A particle in a polyiamond of 37 triangles

·· ·· ·· ·· ·· ▲A ·· ▲B ·· ··
·· ▼C ▲D ▼E ▲F ▼G ▲H ▼I ▲J ··
▼K ▲L ▼M ▲N ▼O ▲P ▼Q ▲R ▼S ▲T
▲U ▼V ▲W ▼X ▲Y ▼Z ▲a ▼b ▲c ··
·· ▲d ▼e ▲f ▼g ▲h ▼i ▲j ·· ··
·· ▼k ·· ·· ·· ·· ·· ·· ·· ··

These equilateral triangles of side 1 are joined along their common edges. Bound the lowest eigenvalue λ₁ of the continuum −∇² with hard walls. How fast do the bounds converge?

Bounds are rounded outwards (lower ones down, upper ones up), and the tabulated levels μ are rounded down. Gaps and errors come from the printed numbers.

The area is 37√3/4, so Faber–Krahn gives λ₁ ≥ 1.134. Along the three lattice directions, chord lengths ℓ are at most (5, 5, 4) in N, O, P, Q, X, Y and Z; (5, 4, 4) in F, G, H, R, a, b and g; (4, 4, 4) in h and i. Each chord costs at least π²/ℓ², |∇ψ|² is 2/3 of the three squared derivatives' sum, and no triangle, listed or not, has a smaller Σ1/ℓ² than the first, so λ₁ ≥ (2π²/3)(1/25 + 1/25 + 1/16) ≥ 0.9376.

Crouzeix–Raviart functions are linear on each triangle and match only at edge midpoints. Their lowest level μ obeys μu = 16u − 4s, where s sums u over the other edges of an edge's two triangles. By Collatz–Wielandt, the largest s/u for any positive u on the 44 inner edges bounds μ from below:

edge | u | s | s/u ≤
AG | 30 | 55 + 54 = 109 | 3.634
BI | 19 | 45 + 24 = 69 | 3.632
CD | 22 | 31 + 48 = 79 | 3.591
DE | 31 | 22 + 48 + 44 = 114 | 3.678
DM | 48 | 22 + 31 + 51 + 74 = 178 | 3.709
EF | 44 | 31 + 55 + 76 = 162 | 3.682
FG | 55 | 30 + 44 + 76 + 54 = 204 | 3.710
FO | 76 | 44 + 55 + 89 + 94 = 282 | 3.711
GH | 54 | 30 + 55 + 45 + 70 = 200 | 3.704
HI | 45 | 19 + 54 + 70 + 24 = 167 | 3.712
HQ | 70 | 54 + 45 + 89 + 71 = 259 | 3.700
IJ | 24 | 19 + 45 + 24 = 88 | 3.667
JS | 24 | 24 + 46 + 19 = 89 | 3.709
KL | 25 | 51 + 41 = 92 | 3.680
LM | 51 | 48 + 25 + 41 + 74 = 188 | 3.687
LV | 41 | 25 + 51 + 25 + 50 = 151 | 3.683
MN | 74 | 48 + 51 + 89 + 86 = 274 | 3.703
NO | 89 | 76 + 74 + 86 + 94 = 330 | 3.708
NX | 86 | 74 + 89 + 72 + 84 = 319 | 3.710
OP | 94 | 76 + 89 + 89 + 94 = 348 | 3.703
PQ | 89 | 70 + 94 + 94 + 71 = 329 | 3.697
PZ | 94 | 94 + 89 + 87 + 79 = 349 | 3.713
QR | 71 | 70 + 89 + 46 + 56 = 261 | 3.677
RS | 46 | 24 + 71 + 56 + 19 = 170 | 3.696
Rb | 56 | 71 + 46 + 59 + 31 = 207 | 3.697
ST | 19 | 24 + 46 = 70 | 3.685
UV | 25 | 41 + 50 = 91 | 3.640
VW | 50 | 41 + 25 + 72 + 47 = 185 | 3.700
WX | 72 | 86 + 50 + 47 + 84 = 267 | 3.709
We | 47 | 50 + 72 + 23 + 29 = 174 | 3.703
XY | 84 | 86 + 72 + 87 + 66 = 311 | 3.703
YZ | 87 | 94 + 84 + 66 + 79 = 323 | 3.713
Yg | 66 | 84 + 87 + 36 + 36 = 243 | 3.682
Za | 79 | 94 + 87 + 59 + 52 = 292 | 3.697
ab | 59 | 56 + 79 + 52 + 31 = 218 | 3.695
ai | 52 | 79 + 59 + 30 + 23 = 191 | 3.674
bc | 31 | 56 + 59 = 115 | 3.710
de | 23 | 47 + 7 + 29 = 83 | 3.609
dk | 7 | 23 | 3.286
ef | 29 | 47 + 23 + 36 = 106 | 3.656
fg | 36 | 66 + 29 + 36 = 131 | 3.639
gh | 36 | 66 + 36 + 30 = 132 | 3.667
hi | 30 | 52 + 36 + 23 = 111 | 3.700
ij | 23 | 52 + 30 = 82 | 3.566

So μ ≥ 16 − 4×349/94 = 54/47, from PZ. Liu's bound 1/λ₁ ≤ 1/μ + (0.1893h)² allows for what such functions miss on triangles of side h. With h = 1 it gives λ₁ ≥ 1.103. From above, take a continuous piecewise linear ψ with these values on the lattice with h = 1/2, where dots lie on the wall:

                         ·       ·
                       ·   ·   ·   ·
     ·   ·   ·   ·   ·   3   ·   2   ·
       ·   2   5   7   8   8   6   3   ·
 ·   ·   ·   7  11  13  13  11   7   3   ·
   ·   2   7  13  16  17  15  11   6   2   ·
     ·   5  11  16  18  17  13   8   ·   ·   ·
   ·   2   7  12  16  16  13   8   3   ·
 ·   ·   ·   7  11  12  11   7   ·   ·   ·
       ·   2   5   6   6   5   2   ·
     ·   0   ·   ·   ·   ·   ·   ·   ·
       ·   ·
         ·

With Σψ² = 4917 and Σψψ′ = 13367 over neighbouring pairs, λ₁ ≤ 32(14751 − 13367)/(14751 + 13367) ≤ 1.576. On finer meshes, the same two methods give:

h | edges | μ | lower | upper | gap/upper | time
1/2 | 199 | 1.35109 | 1.3349 | 1.5646 | 15% | 10 ms
1/4 | 842 | 1.406409 | 1.40199 | 1.48842 | 5.8% | 20 ms
1/8 | 3460 | 1.428636 | 1.42749 | 1.46155 | 2.3% | 50 ms
1/16 | 14024 | 1.43775 | 1.43746 | 1.45133 | 0.96% | 0.7 s (also bounding λ₂ to λ₅)

Given λ₂ ≥ 3.19 from the last mesh, Lehmann–Goerisch with 3389 quartic functions narrows this to 1.444334 ≤ λ₁ ≤ 1.444393.

Against λ₁ ≈ 1.44436, halving h divides the lower bound's error by 2.58, 2.51 and 2.44 in turn, and the upper bound's by 2.73, 2.56 and 2.47. The widest corners are 300°, where ψ grows as r^(3/5), so the factor should tend to 2^(6/5) = 2.30 rather than 4.